Magnetization steps of spins 1/2 on a pair of 7-rings joined through a linking site

All 15 sites have spin s = 1/2. H = Σ J Sᵢ·Sⱼ over 16 bonds:
J = 1 on 1–2, 1–7, 1–15, 2–3, 3–4, 4–5, 5–6, 6–7, 8–9, 8–14, 8–15, 9–10, 10–11, 11–12, 12–13, 13–14
Bound the lowest energy E(S) of each total spin. With M the total Sᶻ, which M are provably the ground state's in H − hM?

Bounds on E(S) are rounded outwards (lower ones down, upper ones up), and the largest ε is rounded up. Gaps, steps and percentages come from the printed numbers.

The polarized state has E(15/2) = 16×0.25 = 4. A magnon Σ uᵢS⁻ᵢ lowers this by ε if εuᵢ = Σⱼ J sⱼ(uᵢ − uⱼ). Here Σⱼ J sⱼ is 1.5 on {1,8} and 1 on {2…7,9…15}, which leads to ε(ε − 1/2)(ε − 3/2)(ε³ − (7/2)ε² + 3ε − 1/8)(ε³ − (7/2)ε² + 3ε − 5/8)(ε³ − (7/2)ε² + (7/2)ε − 7/8)² = 0. The largest ε is the top root of ε³ − (7/2)ε² + 3ε − 5/8, just under 2.3256. Magnons are bosons whose hard cores and SᶻSᶻ repulsion (J > 0) only raise the energy, so E(15/2 − k) ≥ 4 − 2.3256k, and ε is the saturation field.

For S = 3/2, split H − 0.2M into solvable pieces, whose minima add up to a lower bound. S(A) sums the spins on the sites A, and a ⊗ b → c gives the sizes of two spins and of their sum. M′ is a piece's own M:
  0.2 S₂·S₃ − 0.2M′ is least at 1/2 ⊗ 1/2 → 0: 0.2×(−0.75) − 0.2×0 = −0.15; likewise S₆·S₇, S₉·S₁₀ and S₁₃·S₁₄
  0.2 S₄·S₅ − 0.2M′ is least at 1/2 ⊗ 1/2 → 0: 0.2×(−0.75) − 0.2×0 = −0.15; likewise S₁₁·S₁₂
  0.8 S₁·S(2,7,15) is least at 1/2 ⊗ 3/2 → 1: 0.8×(−1.25) = −1; likewise S₈·S(9,14,15)
  0.2 S₂·S(1,3) is least at 1/2 ⊗ 1 → 1/2: 0.2×(−1) = −0.2; likewise S₇·S(1,6), S₉·S(8,10) and S₁₄·S(8,13)
  0.6 S₃·S(2,4) is least at 1/2 ⊗ 1 → 1/2: 0.6×(−1) = −0.6; likewise S₆·S(5,7), S₁₀·S(9,11) and S₁₃·S(12,14)
  0.4 S₄·S(3,5) is least at 1/2 ⊗ 1 → 1/2: 0.4×(−1) = −0.4; likewise S₅·S(4,6), S₁₁·S(10,12) and S₁₂·S(11,13)
  0.2 S₁₅·S(1,8) − 0.2M′ is least at 1/2 ⊗ 1 → 1/2: 0.2×(−1) − 0.2×(1/2) = −0.3
Bonds in several pieces get their full J: 0.8 + 0.2 = 1 on 1–2, 1–15; 0.6 + 2×0.2 = 1 on 2–3; 0.6 + 0.4 = 1 on 3–4; 2×0.4 + 0.2 = 1 on 4–5 (and bonds equivalent by symmetry). The pieces' fields total 0.2 on every site. The sum is −4×0.15 − 2×0.15 − 2×1 − 4×0.2 − 4×0.6 − 4×0.4 − 0.3 = −8, so at M = S, E(S) ≥ −8 + 0.2S.

A moment bound minimizes ⟨H⟩ requiring only ⟨O†O⟩ ≥ 0 for spin polynomials O of a given degree (at degree 3, scalars and vectors on connected sites), and that S² acts as S(S+1) in the moments used. From degree 2 it also uses two facts about a sector's lowest state: ⟨[H, Sᵢ·Sⱼ×Sₖ]⟩ = 0, and ⟨[O, [H, O]]⟩ ≥ 0 for O = Σ c Sᵢ·Sⱼ. At S = 3/2 the sizes are 26 (<0.1 s), 686 (1 s) and 967 (1 s) moments. Certified bounds on E(S), with the pieces retuned for each S:
S | multiplets | magnons ≥ | pieces ≥ | degree 1 ≥ | degree 2 ≥ | degree 3 ≥ | trial ≤
13/2 | 14 | 1.674 | 1.555 | −4.672 | 1.674 | 1.674 | 1.675
11/2 | 90 | −0.652 | −0.889 | −6.421 | −0.459 | −0.390 | −0.368
9/2 | 350 | −2.977 | −2.889 | −7.895 | −2.389 | −2.259 | −2.124
7/2 | 910 | −5.303 | −4.889 | −9.095 | −4.096 | −3.975 | −3.870
5/2 | 1638 | −7.628 | −6.889 | −10.025 | −5.438 | −5.305 | −5.048
3/2 | 2002 | −9.954 | −7.693 | −10.687 | −6.278 | −6.224 | −6.201
1/2 | 1430 | −12.280 | −7.750 | −10.961 | −6.621 | −6.528 | −6.493

Relative to the spectrum's width, about 4 + 6.493 = 10.493, the worst gaps to the trial energies are 55% for magnons (at S = 1/2), 18% for pieces (at S = 5/2), 60% for degree 1 (at S = 13/2), 3.7% for degree 2 (at S = 5/2) and 2.4% for degree 3 (at S = 5/2).

M = S is lowest wherever its trial energy − hS is below the lower bound − hS′ of every other spin S′. That proves these steps below saturation:
  M = 1/2 between h = 0 and −6.224 + 6.493 = 0.269
  M = 3/2 between h = −6.201 + 6.528 = 0.327 and −5.305 + 6.201 = 0.896
  M = 7/2 between h = −3.87 + 5.305 = 1.435 and −2.259 + 3.87 = 1.611
  M = 11/2 between h = −0.368 + 2.259 = 1.891 and 1.674 + 0.368 = 2.042
  M = 13/2 between h = 1.675 + 0.39 = 2.065 and 4 − 1.675 = 2.325
The widest of these, at 1/5 of the full M, spans 24% of the saturation field. The table leaves M = 5/2 and 9/2 undecided.